Frustrating spins 1 on a 7-site fragment of the triangular lattice

All 7 sites have spin s = 1. H = Σ J Sᵢ·Sⱼ over 8 bonds:
J = 3 on 1–3, 2–3, 5–7, 6–7
J = 2 on 3–4, 4–6
J = x on 1–2, 5–6
As x rises from 0, bound the first point x* at which the ground state's total spin changes.

Bounds are rounded outwards (lower ones down, upper ones up), and the intercepts and slopes of the states' lines are rounded up. Percentages come from the printed bounds.

Write H = A + xB. For x ≤ 0, Lieb–Mattis applies to the sublattices {1,2,4,7} and {3,5,6}, of spins 4×1 = 4 and 3×1 = 3, so S = 1. Let E be the lowest energy with S = 1, and F that of the other 7 sectors. Certified diagonalization (<0.1 s) gives, at x = 0:
S | multiplets | energy ≥ | slope ⟨B⟩ ≤
0 | 36 | −19.492 | 1.900
1 | 91 | −22.411 | 1.945
2 | 105 | −21.492 | 1.832
3 | 84 | −18.861 | 1.934
4 | 49 | −12.548 | 1.952
The 3 sectors left out have energy ≥ −4.520.

Split B into solvable pieces:
  S₁·S₂ ≥ −1×(1 + 1) = −2
  S₅·S₆ ≥ −1×(1 + 1) = −2
So B ≥ −2 − 2 = −4. By Weyl, F ≥ −21.492 − 4x while E's state at x = 0 gives E ≤ −22.41 + 1.945x, so x* ≥ 0.918/5.945 ≥ 0.154.

E and F are concave, so they lie above their chords and below their states' lines ⟨A⟩ + x⟨B⟩. The spin holds while one of E's lines is under F's chords, and has changed once one of F's lines is under E's chords. A coarse scan first finds the spin changed at x = 2, so start there.
x = 2: E ≥ −19.431 with line −17.272 − 1.078x, and F ≥ −19.621 (S = 0) with line −19.202 − 0.209x.
  −22.41 + 1.945x minus F's chord is −0.918 at 0 and 1.101 at 2, so x* ≥ 2×0.918/2.019 ≥ 0.90.
  −19.202 − 0.209x minus E's chord is 3.209 at 0 and −0.189 at 2, so x* ≤ 2×3.209/3.398 ≤ 1.89.
x = 1.5: E ≥ −19.541 with line −22.336 + 1.864x, and F ≥ −19.538 (S = 0) with line −19.337 − 0.133x.
  [0, 1.5] is safe: at worst, at 1.5, −19.540 < −19.538.
  −22.336 + 1.864x minus F's chord is −0.002 at 1.5 and 1.013 at 2, so x* ≥ 1.5 + 0.5×0.002/1.015 ≥ 1.500.
  −19.337 − 0.133x minus E's chord is 0.0045 at 1.5 and −0.172 at 2, so x* ≤ 1.5 + 0.5×0.0045/0.1765 ≤ 1.513.
x = 1.52: E ≥ −19.5035 with line −22.3329 + 1.8615x, and F ≥ −19.5403 (S = 0) with line −19.3341 − 0.1355x.
  −22.3329 + 1.8615x minus F's chord is −0.00265 at 1.5 and 0.03688 at 1.52, so x* ≥ 1.5 + 0.02×0.00265/0.03953 ≥ 1.5013.
  −19.3341 − 0.1355x minus E's chord is 0.00365 at 1.5 and −0.03656 at 1.52, so x* ≤ 1.5 + 0.02×0.00365/0.04021 ≤ 1.5019.

So 1.5013 ≤ x* ≤ 1.5019. The width is 0.040% of the lower end, and Weyl's bound reached 10% of that end. To first order in x, S = 2 would cross at (−21.492 + 22.411)/(1.945 − 1.832) ≈ 8.13. Classical spins start to cant near 1.50. Further diagonalization finds a ground state with S = 0 at x = 1.51 and 2; S = 1 at x = 3; S = 0 at x = 4 and 6; S = 1 at x = 10 and 20.